Two-dimensional H in a harmonic well and in an electric field of 25: a lower bound from the local energy, built term by term

An electron moves in the xz plane at distance r from a nucleus of charge 1 fixed at the origin. A harmonic trap centred on the origin has frequency 5 along z and 0 across. An electric field of 25 is parallel to z. E is the ground-state energy. In atomic units
  H = −∇²/2 + V, with V = −1/r + 25z + 25z²/2.
A large variational calculation gives E ≈ −10.74388 (computed). The task is to prove a lower bound without a basis set.

The configurations are |z| ≤ r. The lowest state is unique and has no nodes, so it is a function of r and z. With Δ = ∇²,
  |∇r|² = 1, |∇z|² = 1, ∇r·∇z = z/r, Δr = 1/r, Δz = 0.

The local energy of φ = exp(−S) is
  W = Hφ/φ = V + ΔS/2 − |∇S|²/2.
For any state ψ of this form, integration by parts gives ⟨ψ|H − W|ψ⟩ = ∫|∇ψ − ψ∇φ/φ|²/2 ≥ 0, so E ≥ inf W (Barta's inequality). Here S must be finite inside the region. It may have cusps, but no kink across a line, which would add a delta function to W. W is concave in the coefficients of S, so optimizing them is a convex problem with one constraint for each configuration, and only a few constraints are active. Adding a multiple of f to S changes W at the rate Δf/2 − ∇S·∇f. It can raise the best bound by at most its coefficient times the sum of these rates, weighted by the active constraints' Lagrange multipliers. Limits are for ε → 0⁺. Where W diverges, the constraint is that its leading coefficient is not negative, and the rates are those of that coefficient. The rates use the printed coefficients. Multipliers and optimized values are only computed. The multipliers add up to 1, apart from those where W diverges, and negligible ones are left out. “Proved” means that W ≥ the bound, with its denominators cleared, was verified rigorously for all configurations by Bernstein subdivision. Proved bounds are rounded down, and the gaps and their percentages come from the bounds and E as printed.

Start with S = αr + βz, for which
  W = (α − 2)/(2r) − α²/2 − β²/2 − αβz/r + 25z + 25z²/2.
With β = 0 and α = 2, E ≥ −14.6 is proved, which leaves a gap of 3.9 to the computed E.
At the optimum, the active constraints are:
  (1) r = 1/ε + 1, z = −1 (far away, at 90° to +z): W → −α²/2 − β²/2 − 25/2, multiplier 1
  (2) r = ε, z = 0 (at the origin, at 90° to +z): εW → α/2 − 1, multiplier 4
Constraint (1) lies on r = 1/ε + ℓ, z = −ℓ for some ℓ, where
  W → −α²/2 − β²/2 − 25ℓ + 25ℓ²/2.

Each new term comes from a scan of simple ones, with constants sized from the variational wave function. Every candidate in turn is added, with all the coefficients roughly optimized, and one is picked by how much of the gap it closes, with a penalty for a long Δf. The other candidates shown are sampled afterwards, favouring those that gain, but leaving out any that beat it or nearly tie. Pairs of the candidates shown are tried too, though some may be skipped. A pair is kept only if it looks clearly better than those tried that include the term picked and have no tiny coefficient. The search also tries dropping a term that it added earlier, or changing any constant in it. These tries are reported only when they are adopted.

Round 1. About 45 candidates are tried for a term γf, including these:
  f = z², Δf = 2.
  f = z²/(0.5 + r)², Δf = 2/(0.5 + r)² − 10z²/(r(0.5 + r)³) + 6z²/(0.5 + r)⁴.
  f = ln(1 + r − z), Δf = 1/(r(1 + r − z)) − 2/(1 + r − z)² + 2z/(r(1 + r − z)²).
  f = z³/(0.5 + r)², Δf = 6z/(0.5 + r)² − 14z³/(r(0.5 + r)³) + 6z³/(0.5 + r)⁴.
  f = ln(0.3 + r + z), Δf = 1/(r(0.3 + r + z)) − 2/(0.3 + r + z)² − 2z/(r(0.3 + r + z)²).
  f = 1/(0.3 + r + z), Δf = −1/(r(0.3 + r + z)²) + 4/(0.3 + r + z)³ + 4z/(r(0.3 + r + z)³).
  f = ln(3 + r² − z²), Δf = 2/(3 + r² − z²) − 4r²/(3 + r² − z²)² + 4z²/(3 + r² − z²)².
With all the coefficients optimized again:
  f | rates at (1), (2) | weighted sum | best γ | bound
  z² | 1, 0 | 1 | 1.5 | −13.1
  z²/(0.5 + r)² | 0, 0 | 0 | no gain (meaning under about 1% of what is left to gain)
  ln(1 + r − z) | 0, 0.5 | 2 | 1.2 | −13.3
  z³/(0.5 + r)² | 0, 0 | 0 | no gain
  ln(0.3 + r + z) | 0, 1.7 | 6.8 | 0.31 | −13.4
  1/(0.3 + r + z) | 0, −5.6 | −22 | −0.091 | −13.4
  ln(3 + r² − z²) | 0, 0 | 0 | no gain
Keep z², so that S = αr + βz + γz².
With γ = 1.5, β = 3.4 and α = 2, E ≥ −13.2 is proved, which leaves a gap of 2.5.
At the optimum, the active constraints are:
  (1) r = 1/ε + 0.93, z = −0.93 (far away, at 90° to +z): multiplier 0.71
  (2) r = 1.33, z = −1.33 (along −z): multiplier 0.25
  (3) r = 0.01, z = 0.01 (along +z): multiplier 0.04
Constraint (2) lies on r = ℓ, z = −ℓ for some ℓ, where
  W = (α − 2)/(2ℓ) + γ − 25ℓ + 25ℓ²/2 − (α − β + 2γℓ)²/2.

Round 2. About 45 candidates are tried for a term δf, including these:
  f = z²/(5 + r)², Δf = 2/(5 + r)² − 10z²/(r(5 + r)³) + 6z²/(5 + r)⁴.
  f = ln(1 + r − z).
  f = r² − z², Δf = 2. It makes ε²W → −2δ² at r = 1/ε, z = 0, so δ = 0.
  f = z/(0.5 + r²), Δf = −32z/(1 + 2r²)³.
With all the coefficients optimized again:
  f | rates at (1), (2), (3) | weighted sum | best δ | bound
  z²/(5 + r)² | 0, −0.13, 0.035 | −0.031 | −7.5 | −12.90
  ln(1 + r − z) | 0, −1.5, 50 | 1.6 | 1.8 | −11.60
  z/(0.5 + r²) | 0, −0.41, −11 | −0.54 | −2.1 | −12.73
Keep ln(1 + r − z), so that S = αr + βz + γz² + δ ln(1 + r − z).
With δ = 1.8, γ = 2.1, β = 5.04 and α = 0.2, E ≥ −11.63 is proved, which leaves a gap of 0.89.
At the optimum, the active constraints are:
  (1) r = 1.1, z = −1.1 (along −z): multiplier 0.77
  (2) r = 1/ε + 0.47, z = −0.47 (far away, at 90° to +z): multiplier 0.21
  (3) r = 0.016, z = 0.016 (along +z): multiplier 0.02
Constraint (3) lies on r = ℓ, z = ℓ for some ℓ, where
  W = (α + δ − 2)/(2ℓ) + γ + 25ℓ + 25ℓ²/2 − (α + β + 2γℓ)²/2.

Round 3. About 45 candidates are tried for a term ηf, including these:
  f = z/(5 + r²), Δf = −40z/(5 + r²)³.
  f = z³/(0.5 + r)².
  f = 1/(1 + r + z), Δf = −1/(r(1 + r + z)²) + 4/(1 + r + z)³ + 4z/(r(1 + r + z)³).
  f = z/(5 + r)², Δf = 6z/(5 + r)⁴ − 6z/(r(5 + r)³).
With all the coefficients optimized again:
  f | rates at (1), (2), (3) | weighted sum | best η | bound
  z/(5 + r²) | 0.18, 0, −1.1 | 0.12 | 11 | −10.98
  z³/(0.5 + r)² | 0.86, 0, 0.15 | 0.67 | 0.41 | −11.38
  1/(1 + r + z) | −0.45, 0, −16 | −0.67 | −0.56 | −11.51
  z/(5 + r)² | 0.026, 0, −0.23 | 0.015 | 66 | −11.36
Keep z/(5 + r²), so that S = αr + βz + γz² + δ ln(1 + r − z) + ηz/(5 + r²).
With η = 11, δ = 3.1, γ = 2.15, β = 3.98 and α = −0.85, E ≥ −10.99 is proved, which leaves a gap of 0.25.
At the optimum, the active constraints are:
  (1) r = 0.962, z = −0.962 (along −z): multiplier 0.52
  (2) r = 1.475, z = −1.02 (at 134° to +z): multiplier 0.28
  (3) r = 12.86, z = −1.26 (at 96° to +z): multiplier 0.14
  (4) r = 0.18, z = 0.18 (along +z): multiplier 0.06

Round 4. About 40 candidates are tried for a term ζf, including these:
  f = rz, Δf = 3z/r. It makes ε²W → −ζ²/2 at r = 1/ε, z = 0, so ζ = 0.
  f = ln(0.5 + r), Δf = 2/(r(1 + 2r)²).
  f = ln(1 + r), Δf = 1/(r(1 + r)) − 1/(1 + r)².
  f = z³/r², Δf = 6z/r² − 8z³/r⁴.
  f = z³/(5 + r)², Δf = 6z/(5 + r)² − 14z³/(r(5 + r)³) + 6z³/(5 + r)⁴.
  f = 1/(1 + r + z).
With all the coefficients optimized again:
  f | rates at (1), (2), (3), (4) | weighted sum | best ζ | bound
  ln(0.5 + r) | 0.019, −0.22, 0.036, −5.9 | −0.40 | −0.33 | −10.886
  ln(1 + r) | 0.058, −0.15, 0.035, −3.1 | −0.19 | −1.2 | −10.873
  z³/r² | 1.2, −0.52, 0.022, −12 | −0.24 | −0.083 | −10.967
  z³/(5 + r)² | −0.042, −0.043, 0.011, −0.0029 | −0.033 | −3.0 | −10.920
  1/(1 + r + z) | −0.52, 0.17, −0.012, 6.6 | 0.17 | 0.27 | −10.947
Keep ln(1 + r), so that S = αr + βz + γz² + δ ln(1 + r − z) + ηz/(5 + r²) + ζ ln(1 + r).
With ζ = −1, η = 10, δ = 3.35, γ = 2.254, β = 4.498 and α = −0.35, E ≥ −10.877 is proved, which leaves a gap of 0.13.

In all, S = −0.35r + 4.498z + 2.254z² + 3.35 ln(1 + r − z) + 10z/(5 + r²) − ln(1 + r)
gives E ≥ −10.877. The gap is 3.5% of the first one. Optimized, all the terms give −10.873, and leaving out one that was added earlier would give:
  without z²: −13.0
  without ln(1 + r − z): −11.96
  without z/(5 + r²): −11.59